Boundary terms in a cluster bound for the depleted Kondo model on the honeycomb bilayer at n = 5/4

Spin-½ electrons move on an infinite two-dimensional lattice with sites A, B, C and D in each cell. Each site i of kind B or C also has a localized spin ½, labelled i′. Each cell's bonds, with the far end's cell offset in brackets, are of two types:
  α: A–B, C–D, B–A(1,0), D–C(1,0), B–A(0,1), D–C(0,1), with t = 1
  β (between the layers): A–C, B–D, with t = 2
Each site has four bonds.

  H = −Σ_bonds t T_ij + Σ_sites J_K S_i·S_i′,

with T_ij = Σ_σ (c†_iσ c_jσ + h.c.), n_i = n_i↑ + n_i↓ and S_i the spin at i. Here J_K = 0 on A and D; J_K = 2 on B and C. There are n = 5/4 electrons per site, or 5 per cell, and e is the ground-state energy per site.

Take the cluster B00 C00 D00 C01, with sites numbered 1 to 4 in that order. Sites are named by position, so B10 is site B of cell (1,0). Which equalities between the means of equivalent operators raise its lower bound on e most, starting from equal weights?

Bounds are rounded outwards (lower ones down, upper ones up). Gaps and percentages come from the printed numbers.

Averaging a ground state over the lattice's symmetries keeps its energy and gives equivalent terms equal means. The equivalent sites are A ~ D and B ~ C. So if a cluster operator h has the same total coefficient, for each type of term, as one cell of H − μ Σ n_i, then 4e − 5μ = ⟨h⟩, which is at least the lowest level λ of h over all sectors of particle number and Sᶻ. Each bound has its own best μ, and a cluster's means refer to a mixture of the lowest states of h with the right density. The cluster has the bonds α 23 34, β 13. Equal weights give
  h = −3(T_23 + T_34) − 4 T_13 + (4/3)(S_1·S_1′ + S_2·S_2′ + S_4·S_4′) − μ[2 n_3 + (2/3)(n_1 + n_2 + n_4)],
and e ≥ −3.1162 at μ ≈ 1.57. The largest sector has 173 states. Some of the means that should agree are (uncertified)
  S_1·S_1′ −0.235, S_2·S_2′ −0.329;
  n_1 1.247, n_2 1.327.

Upper bounds come from trial states. Uncorrelated sites, filled at random so as to minimize just the on-site terms, have energy −0.75. A Fermi sea among frozen local spins (hardly any net spin) gives e ≤ −2.0839. Separate strips holding 3/4 of the bonds, in matrix-product states of bond dimension 120, give e ≤ −2.0776. A gap is the distance from a lower bound to −2.0839, relative to the energy −0.75 + 2.0839 = 1.3339 gained over the uncorrelated sites.

If operators F and G are equivalent in the lattice, a multiple of F − G may be added to h, and the best one forces ⟨F⟩ = ⟨G⟩. Below, operators are averaged over the permutations generated by (2 4). We write d_i = n_i↑ n_i↓. For the five types of operator whose means disagree most, among simple ones on up to three orbitals, imposing just the most violated relation gives
  n_2 S_1·S_1′ − n_1 S_2·S_2′, with mean 0.106: e ≥ −3.1137;
  S_1·S_1′ − S_2·S_2′, with mean 0.094: e ≥ −3.1119;
  n_2 − n_1, with mean 0.080: e ≥ −3.1146;
  n_1 S_1′·S_2′ − n_2 S_1′·S_2′, with mean 0.071: e ≥ −3.1106;
  d_1 S_1′·S_2′ − d_2 S_1′·S_2′, with mean 0.054: e ≥ −3.1110.
Each step below makes such trials and keeps the best, reoptimizing all coefficients. An arrow is a translation, and ~ another symmetry.
step | F | G | their sites | ⟨F⟩, ⟨G⟩ before | both after | lower bound | its rise as a share of the starting gap
1 | n_1 S_1′·S_2′ | n_2 S_1′·S_2′ | B00 C00 ~ C00 B00 | −0.424, −0.495 | −0.381 | −3.1106 | 0.5%
2 | S_1·S_1′ | S_2·S_2′ | B00 ~ C00 | −0.201, −0.336 | −0.277 | −3.0995 | 1.1%
3 | n_2 | n_1 | C00 ~ B00 | 1.358, 1.259 | 1.301 | −3.0936 | 0.6%
4 | S_1·S_2′ | S_1′·S_2 | B00 C00 ~ B00 C00 | 0.027, 0.019 | 0.025 | −3.0930 | 0.1%
5 | n_2 S_1·S_1′ | n_1 S_2·S_2′ | C00 B00 ~ B00 C00 | −0.398, −0.403 | −0.400 | −3.0927 | 0.03%

Steps 1, 4 and 5 bring in operators that h did not contain. Rounded to three decimals, the final certificate, at μ = 1.507, adds to h
  0.75(n_1 S_1′·S_2′ − n_2 S_1′·S_2′) + 0.344(S_1·S_1′ − S_2·S_2′) + 0.573(n_2 − n_1) + 0.378(S_1·S_2′ − S_1′·S_2) + 0.57(n_2 S_1·S_1′ − n_1 S_2·S_2′).
With 0, 1, 2, … electrons the lowest levels are about 0.00, −8.31, −16.13, −18.14, −19.40, −19.906, −19.906, −16.54, −12.06. The proved minimum gives e ≥ [−19.9060 + 1.507 × 5]/4 ≥ −3.0928. A separate certificate, not shown, has less rounded coefficients, and its own minimum over all particle numbers gives −3.0927.

Optimizing the weights of H's terms imposes 2 relations and gives −3.0964. Whole families (on any orbitals, primed or not), with X_ij = Σ_σ (c†_iσ c_jσ + h.c.) n_i,−σ and S_ij = ½ c†_i σ c_j + h.c. (σ being the Pauli matrices), add to that:
family | more relations | lower bound | share of that gap closed
+ n_k S_i·S_j | 3 | −3.0929 | 0.3%
+ d_k S_i·S_j | 3 | −3.0935 | 0.3%
+ S_i·S_j | 1 | −3.0951 | 0.1%
+ S_k·S_ij | 1 | −3.0956 | 0.1%
+ the families on up to two orbitals together | 4 | −3.0932 | 0.3%
+ the families on up to three orbitals together | 11 | −3.0924 | 0.4%
The single families' largest mismatches at the optimized weights are n_1 S_1′·S_2′ −0.390 against n_2 S_1′·S_2′ −0.415; d_1 S_1′·S_2′ −0.149 against d_2 S_1′·S_2′ −0.169; S_1·S_2′ 0.030 against S_1′·S_2 0.018; S_1′·S_12 0.204 against S_2′·S_12 0.183.
The families d_i, X_ij and n_i d_j, with three relations in all, gain next to nothing alone and have no row. The last row took 0.1 s from a warm start, and the five chosen relations reach 99% of its gain over their starting point.

The gap 1.0085 of the best bound splits among the terms of H by the difference of their uncertified means:
term | coefficient per site | mean in the bound | in the best trial state | part of the gap
S_i·S_i′ on B and C | 1 | −0.295 | −0.055 | 0.240
T_ij on α bonds | −1.5 | 1.102 | 0.489 | 0.920
T_ij on β bonds | −1 | 1.145 | 1.296 | −0.151

Result: −3.0924 ≤ e ≤ −2.0839, a gap of 76%. The lower bound comes from adding the families on up to three orbitals together, by a separate certificate that is not shown.